A lower bound from overlapping impurity models for a C₁₂H₁₀ hydrocarbon with one pentagon and one hexagon in the Hubbard model

The molecule is C₁₂H₁₀, with the SMILES C=Cc1ccc2c(c1)C(=C)C=C2. Its 12 carbons, numbered in that order, have one π orbital each, and the 13 bonds are 1–2–…–8, 9–10, 11–12, 3–8, 6–12, 7–9 and 9–11. The Hamiltonian is H = −Σ tᵢⱼhᵢⱼ + U Σ nᵢ↑nᵢ↓, where hᵢⱼ = Σσ (c†ᵢσ cⱼσ + h.c.) hops along a bond. The hopping tᵢⱼ is 1.1 on 1–2, 9–10 and 11–12, 0.9 on 2–3, 6–12, 7–9 and 9–11, and 1 on the other bonds, with U = 2.

We bound E₀, the lowest energy of this finite lattice model with 12 π electrons, by writing H as small impurity models plus free electrons.

Bounds are rounded outwards (lower ones down, upper ones up). Gaps and their percentages come from the printed numbers.

The Hückel levels are −2.351, −1.818, −1.355, −1.067, −0.800, −0.592, 0.424, 0.830, 1.033, 1.626, 1.827 and 2.242, so 12 free electrons close a shell below a gap of 1.016. The best determinant found gives −9.957 and a Lanczos vector of spin 0 over 853,776 determinants gives E₀ ≤ −10.852. The difference, 0.895, serves as the correlation energy.

Let P be the spin-summed density matrix of free electrons at a temperature τ. For τ = 0.5, the best of seven tried for single atoms, the chemical potential is −0.02 and the occupations, each rounded from its full value, are 1.98, 1.95, 1.87, 1.78, 1.65, 1.52, 0.58, 0.31, 0.22, 0.07, 0.05 and 0.02. In P, atom i is tied to just one other orbital, its bath fᵢ ∝ Σ Pᵢⱼcⱼ over j ≠ i. Since 2n↑n↓ = (n − 1)² + (n − 1), we take from H, for each atom, the two-orbital piece (nᵢ − 1)² − vΣσ(c†ᵢσfᵢσ + h.c.) + a(nᵢ − 1) + b(Σσ f†ᵢσfᵢσ − 1), with fᵢ normalized. What remains has no interaction, and the lowest energies of all the parts add up to a lower bound, although the fᵢ overlap. A piece's lowest energy is taken over all electron numbers. Below, fᵢ is row i of 100P, rounded and without its smallest entries; v, a and b are tuned; and the slack is the piece's mean in the trial state less its bound.

atom | fᵢ ∝ | v | a | b | energy ≥ | slack
1 | 73c₂ − 10c₄ − 10c₈ + 4c₆ | 0.36 | 0.3 | 0.25 | −0.3770 | 0.032
2 | 73c₁ + 42c₃ − 6c₅ − 5c₇ | 0.58 | 0.3 | 0.34 | −0.7635 | 0.034
3 | 53c₈ + 52c₄ + 42c₂ − 14c₆ − 4c₉ + 3c₁₁ | 0.47 | 0.36 | 0.38 | −0.5648 | 0.075
4 | 59c₅ + 52c₃ − 15c₇ − 10c₁ − 6c₁₂ + 3c₁₀ | 0.54 | 0.2 | 0.18 | −0.6902 | 0.050
5 | 59c₄ + 53c₆ − 16c₈ − 9c₁₁ − 6c₂ − 4c₉ | 0.5 | 0.28 | 0.28 | −0.6181 | 0.053
6 | 53c₅ + 48c₇ + 44c₁₂ − 14c₃ − 8c₁₀ − 6c₉ + 4c₁ − 4c₁₁ | 0.55 | 0.34 | 0.38 | −0.7086 | 0.066
7 | 55c₈ + 48c₆ + 39c₉ − 15c₄ − 8c₁₁ − 6c₁₂ − 5c₂ | 0.56 | 0.34 | 0.37 | −0.7267 | 0.060
8 | 55c₇ + 53c₃ − 16c₅ − 10c₁ − 9c₁₀ − 5c₁₁ − 5c₁₂ | 0.45 | 0.29 | 0.22 | −0.5304 | 0.056
9 | 66c₁₀ + 42c₁₁ + 39c₇ − 6c₆ − 4c₃ − 4c₅ − 4c₁₂ | 0.69 | 0.34 | 0.39 | −0.9683 | 0.050
10 | 66c₉ − 11c₁₂ − 9c₈ − 8c₆ + 3c₄ | 0.34 | 0.33 | 0.21 | −0.3463 | 0.044
11 | 66c₁₂ + 42c₉ − 9c₅ − 8c₇ − 5c₈ − 4c₆ + 3c₃ | 0.46 | 0.34 | 0.37 | −0.5473 | 0.051
12 | 66c₁₁ + 44c₆ − 11c₁₀ − 6c₄ − 6c₇ − 5c₈ − 4c₉ | 0.49 | 0.34 | 0.37 | −0.6004 | 0.047

The 12 pieces add up to at least −7.4416. H's one-body matrix less theirs has eigenvalues e = −1.904, −1.398, −0.908, −0.756, −0.455, −0.453, −0.451, −0.447, −0.445, −0.319, −0.234 and 0.269, and the remainder is Σ e(n − 1) over those orbitals. With 12 electrons Σ e(n − 1) is at least −4.247, so E₀ ≥ −4.247 − 7.4416 = −11.6886. The 12 pieces' slacks add up to 0.618, which is 74% of the 0.8366 between this and the upper bound. The pieces take so much hopping that the gap at the Fermi level shrinks from 1.016 to almost nothing in the remainder.

With P unrounded, τ sets how far the baths reach. A piece can also be a bond with its baths (orthogonalized to it and each other), any one-body terms and tuned shares of U. Each bound is found and verified in about 0.3 s for atoms and 1.8 s for bonds, and gaps are shares of the correlation energy.

τ | neighbours' share of Σ Pᵢⱼ², i ≠ j | E₀ ≥ from 12 atoms | gap | E₀ ≥ from 13 bonds | gap
0.1 | 87% | −11.985 | 127% | −11.178 | 36%
0.2 | 89% | −11.862 | 113% | −11.178 | 36%
0.3 | 92% | −11.736 | 99% | −11.176 | 36%
0.5 | 96% | −11.676 | 92% | −11.132 | 31%
0.7 | 98% | −11.760 | 101% | −11.110 | 29%
1 | 99% | −11.927 | 120% | −11.136 | 32%
2 | 99.9% | −12.205 | 151% | −11.229 | 42%

Without baths, the bounds and gaps are −15.934 (568%) for atoms, −13.956 (347%) for bonds, −12.434 (177%) for triples and −11.555 (79%) for connected sets of four. At best, −11.110 ≤ E₀ ≤ −10.852. At other U, the best of those temperatures give:

U | best determinant | E₀ ≤ | τ | E₀ ≥ from atoms | gap | τ | E₀ ≥ from bonds | gap
0.5 | −14.462 | −14.518 | 0.1 | −14.603 | 152% | 0.1 | −14.540 | 39%
1 | −12.960 | −13.184 | 0.3 | −13.484 | 134% | 0.1 | −13.269 | 38%
4 | −5.735 | −7.471 | 1 | −9.057 | 91% | 1 | −7.933 | 27%
8 | −2.976 | −4.243 | 2 | −5.826 | 125% | 2 | −4.674 | 34%